Diamagnetism and the Landau bound combined

(a) A particle in the plane has H = Π² + V, where Π = p − A and ħ = 2m = 1. The field curl A is B = 4r² − 2, and V = r²/2. Enclose its lowest energy E₀ over all angular momenta.
(b) As in (a), with B = 6r² − 2.

Bounds are rounded outwards (lower ones down, upper ones up). Gaps and percentages come from the rounded numbers as printed.

(a) As [Π₁, Π₂] = iB, Π² − B is a square. By the diamagnetic inequality also Π² ≥ div W − W² for any radial field W, with div W = W′ + W/r. Mixing them in shares θ and 1 − θ gives H ≥ U = V + θB + (1 − θ)(div W − W²).

θ = 1 has U = 9r²/2 − 2, and so E₀ ≥ −2.

θ = 0 with W = 2r/3 has
  U = r²/2 + (4/3 − 4r²/9) = r²/18 + 4/3
  U − 4/3 = r²/18 ≥ 0
so E₀ ≥ 4/3 > 1.33.

θ = 1/4 with W = 7r/5 has
  U = r²/2 + (1/4)(4r² − 2) + (3/4)(14/5 − 49r²/25) = 3r²/100 + 8/5
  U − 8/5 = 3r²/100 ≥ 0
so E₀ ≥ 8/5 = 1.6.

Upper bound. Take A azimuthal, of size r³ − r. Radial states see the potential r⁶ − 2r⁴ + 3r²/2. Take ψ = (1 + r²)φ with φ = e^(−5r²/4), so that ψ′/φ = −5r³/2 − r/2. Averaging over the normalized φ², ⟨rⁿ⁺²⟩/⟨rⁿ⟩ = (n + 2)/5, so ⟨r²⟩ = 2/5, ⟨r⁴⟩ = 8/25, ⟨r⁶⟩ = 48/125 and ⟨r¹⁰⟩ = 768/625. Then
  norm = ⟨r⁴ + 2r² + 1⟩ = 8/25 + 4/5 + 1 = 53/25
  kinetic = ⟨25r⁶/4 + 5r⁴/2 + r²/4⟩ = 12/5 + 4/5 + 1/10 = 33/10
  potential = ⟨r¹⁰ − 3r⁶/2 + r⁴ + 3r²/2⟩ = 768/625 − 72/125 + 8/25 + 3/5 = 983/625
and E₀ ≤ (33/10 + 983/625)/(53/25) = 6091/2650 < 2.30.

So 1.60 ≤ E₀ ≤ 2.30, a gap of 36% of ⟨Π²⟩ (1.92). Numerically (uncertified) E₀ ≈ 2.254. On the same scale the lower bounds −2.00, 1.33 and 1.60 miss it by 222%, 48% and 34%, and the upper by 2.4%.

(b) θ = 1 has U = 13r²/2 − 2, and so E₀ ≥ −2.

θ = 0 with W = 2r/3 has
  U = r²/2 + (4/3 − 4r²/9) = r²/18 + 4/3
  U − 4/3 = r²/18 ≥ 0
so E₀ ≥ 4/3 > 1.33.

θ = 1/4 with W = 8r/5 has
  U = r²/2 + (1/4)(6r² − 2) + (3/4)(16/5 − 64r²/25) = 2r²/25 + 19/10
  U − 19/10 = 2r²/25 ≥ 0
so E₀ ≥ 19/10 = 1.9.

Upper bound. Take A azimuthal, of size 3r³/2 − r. Radial states see the potential 9r⁶/4 − 3r⁴ + 3r²/2. Take ψ = (1 + r²)φ with φ = e^(−3r²/2), so that ψ′/φ = −3r³ − r. Averaging over the normalized φ², ⟨rⁿ⁺²⟩/⟨rⁿ⟩ = (n + 2)/6, so ⟨r²⟩ = 1/3, ⟨r⁴⟩ = 2/9, ⟨r⁶⟩ = 2/9, ⟨r⁸⟩ = 8/27 and ⟨r¹⁰⟩ = 40/81. Then
  norm = ⟨r⁴ + 2r² + 1⟩ = 2/9 + 2/3 + 1 = 17/9
  kinetic = ⟨9r⁶ + 6r⁴ + r²⟩ = 2 + 4/3 + 1/3 = 11/3
  potential = ⟨9r¹⁰/4 + 3r⁸/2 − 9r⁶/4 + 3r²/2⟩ = 10/9 + 4/9 − 1/2 + 1/2 = 14/9
and E₀ ≤ (11/3 + 14/9)/(17/9) = 47/17 < 2.77.

So 1.90 ≤ E₀ ≤ 2.77, a gap of 36% of ⟨Π²⟩ (2.43). Numerically (uncertified) E₀ ≈ 2.700. On the same scale the lower bounds −2.00, 1.33 and 1.90 miss it by 193%, 56% and 33%, and the upper by 2.9%.